Moment hierarchy for the transverse-field Ising ferromagnet on the bond-decorated tungsten carbide net, h = 1.5

Spins 1/2 with Pauli matrices X, Y, Z sit on the infinite tungsten carbide net with an extra site on every bond. Its 3D cell has eight sites (A1, A2, B1 to B6), and B5(0,1,1) is B5 shifted by (0,1,1) cells. Each cell's twelve bonds are equivalent, with J = −1: A1–B1, A1–B2, A1–B3, A1–B4, A1–B5(0,1,1), A1–B6(−1,0,0), A2–B1, A2–B2(0,0,−1), A2–B3(1,0,−1), A2–B4(0,−1,0), A2–B5, A2–B6.
H = Σ J ZᵢZⱼ − h Σ Xᵢ counts each bond once, with h = 1.5. Bound the ground-state energy per site, e.

Bounds and proved ranges are rounded outwards (lower ends down, upper ends up), and a tiny safety margin can shift even round values. Gaps and percentages come from the printed numbers.

Let z be the mean of ⟨ZZ⟩ over the bonds and x(A), x(B) those of ⟨X⟩ over each letter's sites. Then e = −1.5 z − 0.375 x(A) − 1.125 x(B). Squares give a first bound. Products are symmetrized, so that anticommuting strings cancel, and a string outside H is bounded by ±1.
Call A1 site 0 and B1, B2, B3, B4, B6(−1,0,0), B5(0,1,1) sites 1 to 6, with T₁ = Z₀Z₁+Z₀Z₂+Z₀Z₃+Z₀Z₄+Z₀Z₅+Z₀Z₆ and T₂ = X₀. For V = −1.41 + 0.17 T₁ + T₂,
  0 ≤ V² = 1.9881 − 0.4794 T₁ − 2.82 T₂ + 0.0289 T₁² + 0.34 T₁T₂ + T₂².
On average T₁ = 6z, T₂ = x(A), T₁² ≤ 36, T₁T₂ = 0 and T₂² = 1, so −2.8764 z − 2.82 x(A) ≥ −4.0285.
Call B1 site 0 and A1, A2 sites 1 to 2, with T₁ = Z₀Z₁+Z₀Z₂ and T₂ = X₀. For V = −1.41 + 0.5 T₁ + T₂,
  0 ≤ V² = 1.9881 − 1.41 T₁ − 2.82 T₂ + 0.25 T₁² + T₁T₂ + T₂².
On average T₁ = 2z, T₂ = x(B), T₁² ≤ 4, T₁T₂ = 0 and T₂² = 1, so −2.82 z − 2.82 x(B) ≥ −3.9881.
Multiplying by 0.1304 and 0.3989 and adding gives e ≥ −2.11617 + R, with the remainder R = −0.00002 z − 0.00728 x(A) − 0.00011 x(B) (rounded away from zero). Since z ≤ 1, x(A) ≤ 1 and x(B) ≤ 1, R ≥ −0.00741. So e ≥ −2.1236.

Any state bounds e from above. These repeat a unit along the given cell vectors, perhaps with commuting or disjoint gates on top, so that interval arithmetic can evaluate them on the infinite lattice.
optimized unit | repeated by | e ≤
eight unentangled spins | (1,0,0) (0,1,0) (0,0,1) | −1.9327
eight spins with 12 commuting gates exp(−iθSᶻSᶻ), one a bond, in local axes | (1,0,0) (0,1,0) (0,0,1) | −1.9376
one 16-site cluster | (1,1,−1) (1,0,0) (0,1,1) | −1.9361
one 16-site cluster joined by four 4-site gates | (1,1,−1) (1,0,0) (0,1,1) | −1.9383

The matrix ⟨P†Q⟩ over any list of operators is positive semidefinite in every state. A ground state averaged over symmetries keeps its energy, so entries can be equated under translations and 24 point operations, and many vanish or coincide by spin symmetries and time reversal. Optimizing over the remaining entries, or moments, is a semidefinite program, whose dual certificate is verified in interval arithmetic. Lists are centred on A1 and B1, with 1 included, and reach is the sum of an operator's sites' distances from the centre, in bonds. For example, with A1, B1, B2, B3 as sites 0 to 3, the matrix's real part includes
P \ Q | Z₀ | Z₁ | Z₂ | Z₃ | iY₀
Z₀ | 1 | z | z | z | x(A)
Z₁ | z | 1 | ⟨Z₁Z₂⟩ | ⟨Z₁Z₃⟩ | 0
Z₂ | z | ⟨Z₁Z₂⟩ | 1 | ⟨Z₂Z₃⟩ | 0
Z₃ | z | ⟨Z₁Z₃⟩ | ⟨Z₂Z₃⟩ | 1 | 0
iY₀ | x(A) | 0 | 0 | 0 | 1

rung | operators added (how many at each centre) | moments | e ≥ | relative gap to −1.9383 | uncertified z, x(A), x(B) | seconds
1 | X, Y, Z to reach 1 (21+9); H's own bond strings to reach 1 (6+2) | 21 | −2.0062 | 3.5% | 0.71, 0.47, 0.68 | <0.1
2 | X, Y, Z to reach 3 (129+69); H's own bond strings to reach 3 (12+12) | 227 | −1.9646 | 1.4% | 0.73, 0.40, 0.64 | 0.1
3 | other Pauli strings on bonds to reach 1 (48+16) | 387 | −1.9453 | 0.36% | 0.73, 0.36, 0.64 | 0.2
4 | products of spins two steps apart to reach 2 (189+99) | 1172 | −1.9418 | 0.18% | 0.73, 0.35, 0.64 | 1
5 | X, Y, Z to reach 4 (189+207); H's own bond strings to reach 5 (42+22); three-spin products to reach 2 (405+27) | 4346 | −1.9398 | 0.077% | 0.73, 0.34, 0.63 | 31
Three-spin products live on connected triples.

Starting from rung 4's −1.9418, each group of operators is either dropped or extended by one shell, and the extensions' gains were used to choose rung 5:
operators | e ≥ if dropped | next reach (how many) | moments | e ≥ if extended
X, Y, Z | −1.9441 | 4 (189+207) | 2018 | −1.9406
H's own bond strings | −1.9420 | 5 (42+22) | 1447 | −1.9415
other Pauli strings on bonds | −1.9443 | 3 (96+96) | 1862 | −1.9411
products of spins two steps apart | −1.9453 | not run | – | –
three-spin products | absent | 2 (405+27) | 2130 | −1.9405
Dropping products of spins two steps apart costs most, 0.0035 or 100% of that rung's gap.

Rung 5 raises the −2.1236 worked out above to −1.9398, with a separate certificate that isn't printed. So −1.9398 ≤ e ≤ −1.9383. Quantum Monte Carlo on 1728 sites at temperature 1/10 gives an uncertified −1.9380 ± 0.0003, which is 0.0003 above the upper bound, but within its error of it. Minimizing and maximizing a mean under rung 4 and e ≤ −1.9383 bounds it too.
symmetry-averaged mean | rung 5, uncertified | best trial state | proved range
z | 0.733 | 0.736 | 0.680 to 0.776
x(A) | 0.341 | 0.333 | 0.270 to 0.423
x(B) | 0.634 | 0.630 | 0.584 to 0.687
ZZ on A1–A2 (2 steps) | 0.874 | not run | 0.801 to 0.923
ZZ on A1–B6 (3 steps) | 0.721 | not run | 0.656 to 0.770
ZZ on A1–B1(0,0,1) (3 steps) | 0.721 | not run | 0.653 to 0.771
ZZ on A1–A1(1,0,0) (4 steps) | 0.872 | not run | not run
ZZ on A1–A1(0,0,1) (4 steps) | 0.873 | not run | not run

At other values of h, rung 4 and a state with commuting gates, its repeating unit and angles chosen afresh for each row, give these bounds, beside the rung's uncertified means:
h | e ≥ | e ≤ | relative gap | z | x(A) | x(B) | ZZ on A1–A2
0 | −1.5001 | −1.4999 | 0.013% | 1.00 | 0.00 | 0.00 | 1.00
0.5 | −1.5517 | −1.5515 | 0.013% | 0.97 | 0.09 | 0.24 | 0.99
1 | −1.7020 | −1.7011 | 0.053% | 0.87 | 0.20 | 0.46 | 0.96
2 | −2.2653 | −2.2530 | 0.55% | 0.54 | 0.55 | 0.79 | 0.66
2.5 | −2.6703 | −2.6488 | 0.81% | 0.31 | 0.79 | 0.91 | 0.28
3.5 | −3.6108 | −3.6060 | 0.13% | 0.15 | 0.93 | 0.98 | 0.05